A band-filling lower bound for the Kondo lattice model on the face-centred cubic lattice at n = 5/3

Spin-½ electrons move on an infinite three-dimensional lattice. Each site i also has a localized spin ½, labelled i′. The bond vectors, in the lattice basis, are (1,0,0), (0,1,0), (0,0,1), (1,0,−1), (1,−1,0), (0,1,−1). Each site has twelve bonds.

  H = −Σ_bonds t T_ij + Σ_sites J_K S_i·S_i′,

with T_ij = Σ_σ (c†_iσ c_jσ + h.c.), n_i = n_i↑ + n_i↓ and S_i the spin at i. Here t = 1 and J_K = 3. There are n = 5/3 electrons per site, and e is the ground-state energy per site. How well does Pauli's principle for composite fermions bound e?

Bounds are rounded outwards (lower ones down, upper ones up), and a tiny safety margin can shift even round values. Gaps and percentages come from the printed numbers.

All sites are equivalent, so a ground state averaged over lattice symmetries and spin rotations has ⟨n_iσ⟩ = 5/6. Let F_i = (S_i′·σ)c_i, with σ the Pauli matrices, and y = S_i·S_i′. Summed over spin, c†F = 2y and F†F = (3/4)n_i − 2y. The mean anticommutators are 1 for c and 3/4 − 2⟨y⟩ for F, with no cross term, and ⟨y⟩ ≥ −1/4 makes the latter at most 5/4. For any μ and λ, H − (μ − 3λ/4)N is a quadratic form in (c, F), and each level ε of the hopping matrix gives it the block [[ε − μ, 0.75 + λ/2], [0.75 + λ/2, λ]]. Since 0 ≤ A†A ≤ {A, A†} for any sum A of these operators, the matching block of occupations lies between 0 and diag(1, 5/4). Its least energy f is the sum of the negative eigenvalues of that diagonal matrix times the form's block. They solve E² − τE + D = 0, with τ the product's trace and D its determinant. With both spins,
  e ≥ (5/3)μ − 1.25λ + 2 avg f(ε),
where avg is the mean over the levels.

The band is ε = −2 cos k₁ − 2 cos k₂ − 2 cos k₃ − 2 cos(k₁ − k₃) − 2 cos(k₁ − k₂) − 2 cos(k₂ − k₃). Let w sum the products of t over the walks of j steps from the origin to each site. By j:
    1: 1 on (−1,0,0), (−1,0,1), (−1,1,0), (0,−1,0), (0,−1,1), (0,0,−1), (0,0,1), (0,1,−1), (0,1,0), (1,−1,0), (1,0,−1), (1,0,0). Σw² = 12.
    2: 12 on (0,0,0); 4 on 18 sites; 2 on 24 sites; 1 on 12 sites. Σw² = 540.
    3: 48 on (0,0,0); 45 on 12 sites; 24 on 6 sites; 18 on 24 sites; 12 on 12 sites; 9 on 24 sites; 6 on 8 sites; 3 on 48 sites; 1 on 12 sites. Σw² = 42240.
    4: 540 on (0,0,0); 360 on 12 sites; 288 on 6 sites; 204 on 24 sites; 148 on 12 sites; 96 on 24 sites; 72 on 8 sites; 52 on 48 sites; 36 on 6 sites; 24 on 36 sites; 16 on 24 sites; 12 on 24 sites; 6 on 24 sites; 4 on 48 sites; 1 on 12 sites. Σw² = 4038300.
    5: 4320 on (0,0,0); 3520 on 12 sites; 2640 on 6 sites; 2080 on 24 sites; 1600 on 12 sites; 1240 on 24 sites; 960 on 8 sites; 710 on 48 sites; 480 on 6 sites; 405 on 12 sites; 370 on 24 sites; 280 on 24 sites; 220 on 24 sites; 160 on 24 sites; 115 on 48 sites; 100 on 24 sites; 50 on 48 sites; 40 on 12 sites; 30 on 24 sites; 25 on 24 sites; 20 on 24 sites; 10 on 48 sites; 5 on 48 sites; 1 on 12 sites. Σw² = 423550512.
The moment M_j = avg ε^j is (−1)^j w at the start, and M_2j = Σw². These and longer walks give M_1 = 0, M_2 = 12, M_3 = −48, M_4 = 540, M_5 = −4320, M_6 = 42240, M_7 = −403200 and M_8 = 4038300.

A site's |t| add up to 12, so x = ε/12 lies in [−1, 1], and any polynomial p(x) ≤ f there gives a bound. It suffices that p ≤ 0, p ≤ τ and p² − τp + D ≥ 0, which exact root isolation confirms. The mean of x^j is M_j/12^j.
  μ = 3.4, λ = −0.1: τ = ε − 3.525, D = −0.125ε − 0.1875, p = −7.347x² + 10.01x − 3.66, and 139/24 + 2(−3.66 − 7.347 × 1/12) gives e ≥ −2.7529.
  μ = 3.5, λ = −0.2: τ = ε − 3.75, D = −0.25ε + 0.346875, p = −11.498x⁴ − 13.658x³ − 3.55x² + 12.3x − 3.756, and 73/12 + 2(−3.756 − 3.55 × 1/12 − 13.658 × (−1/36) − 11.498 × 5/192) gives e ≥ −1.8605.
  μ = 3.6, λ = −0.2: τ = ε − 3.85, D = −0.25ε + 0.371875, p = −13.203x⁶ − 31.617x⁵ − 26.795x⁴ − 9.202x³ − 0.912x² + 12.065x − 3.852, and 6.25 + 2(−3.852 − 0.912 × 1/12 − 9.202 × (−1/36) − 26.795 × 5/192 − 31.617 × (−5/288) − 13.203 × 55/3888) gives e ≥ −1.7661.
For the last, with each entry rounded from its exact value:
ε | τ | D | roots | f | p
−12 | −15.850 | 3.372 | −15.634, −0.216 | −15.850 | −16.008
−9 | −12.850 | 2.622 | −12.643, −0.207 | −12.850 | −12.857
−6 | −9.850 | 1.872 | −9.656, −0.194 | −9.850 | −9.855
−3 | −6.850 | 1.122 | −6.682, −0.168 | −6.850 | −6.858
0 | −3.850 | 0.372 | −3.751, −0.099 | −3.850 | −3.852
3 | −0.850 | −0.378 | −1.172, 0.322 | −1.172 | −1.175
6 | 2.150 | −1.128 | −0.436, 2.586 | −0.436 | −2.067
9 | 5.150 | −1.878 | −0.342, 5.492 | −0.342 | −17.529
12 | 8.150 | −2.628 | −0.311, 8.461 | −0.311 | −73.516

Upper bounds come from trial states. Uncorrelated sites, filled at random so as to minimize just the on-site terms, have energy −0.75. A Fermi sea among frozen local spins (a net spin of 0.37 per site) gives e ≤ −1.3072. Separate rods holding 5/12 of the bonds, in matrix-product states of bond dimension 50, give e ≤ −1.2679. A gap is the distance from a lower bound to −1.3072, relative to the energy −0.75 + 1.3072 = 0.5572 gained over the uncorrelated sites.

Higher degrees use longer walks:
highest degree allowed | μ | λ | lower bound | gap | seconds
2 | 3.4 | −0.1 | −2.7529 | 259% | 0.2
4 | 3.5 | −0.2 | −1.8605 | 99% | 0.2
6 | 3.6 | −0.2 | −1.7661 | 82% | 0.2
8 | 3.59 | −0.17 | −1.7513 | 80% | 0.2
12 | 3.58 | −0.17 | −1.7500 | 79% | 0.4
16 | 3.58 | −0.17 | −1.7496 | 79% | 1
24 | 3.58 | −0.17 | −1.7471 | 79% | 1

Bounding the two parts of H separately gives −1.2337 for the free band (at degree 24) and −0.75 for the on-site term, or −1.9837 together, a gap of 121%. The table's last row closes 35% of that. With λ = 0, which leaves out the identity for F†F, degree 24 gives −1.8922 in place of −1.7471.

Anderson's bound instead spreads one cell of H − μN over equivalent terms of an operator h on the sites 000 001 010 100, numbered from 1, and takes its lowest level over all particle numbers. Sites are named by position, so 100 is the site at (1,0,0). The best weights, at μ = 6.25, round to
  h = −6(T_12 + T_13 + T_14 + T_23 + T_24 + T_34)/6 + 3(S_1·S_1′ + S_2·S_2′ + S_3·S_3′ + S_4·S_4′)/4 − 6.25(n_1 + n_2 + n_3 + n_4)/4.
With 0, 1, 2, … electrons the lowest levels are about 0.00, −4.88, −9.19, −10.33, −11.48, −12.21, −12.500, −12.500, −12.500. The proved minimum gives e ≥ −12.5001 + 6.25 × 5/3 ≥ −2.0835. Keeping more decimals of the minimum gives −2.0834.
Below, n varies, and new upper bounds are from mean-field states.
n | separate parts | degree 24 | cluster | upper bound
1 | −4.9035 | −3.6271 | −5.2325 | −2.7148
5/4 | −3.9926 | −3.2301 | −4.3996 | −2.3812
3/2 | −2.8541 | −2.4286 | −3.1251 | −1.8119
5/3 | −1.9837 | −1.7471 | −2.0834 | −1.3072
7/4 | −1.5113 | −1.3647 | −1.5626 | −1.0375
The cluster never beats the degree-24 bound here.

Result: −1.7471 ≤ e ≤ −1.3072, a gap of 79%. The lower bound comes from band filling at degree 24, by a separate certificate that is not shown.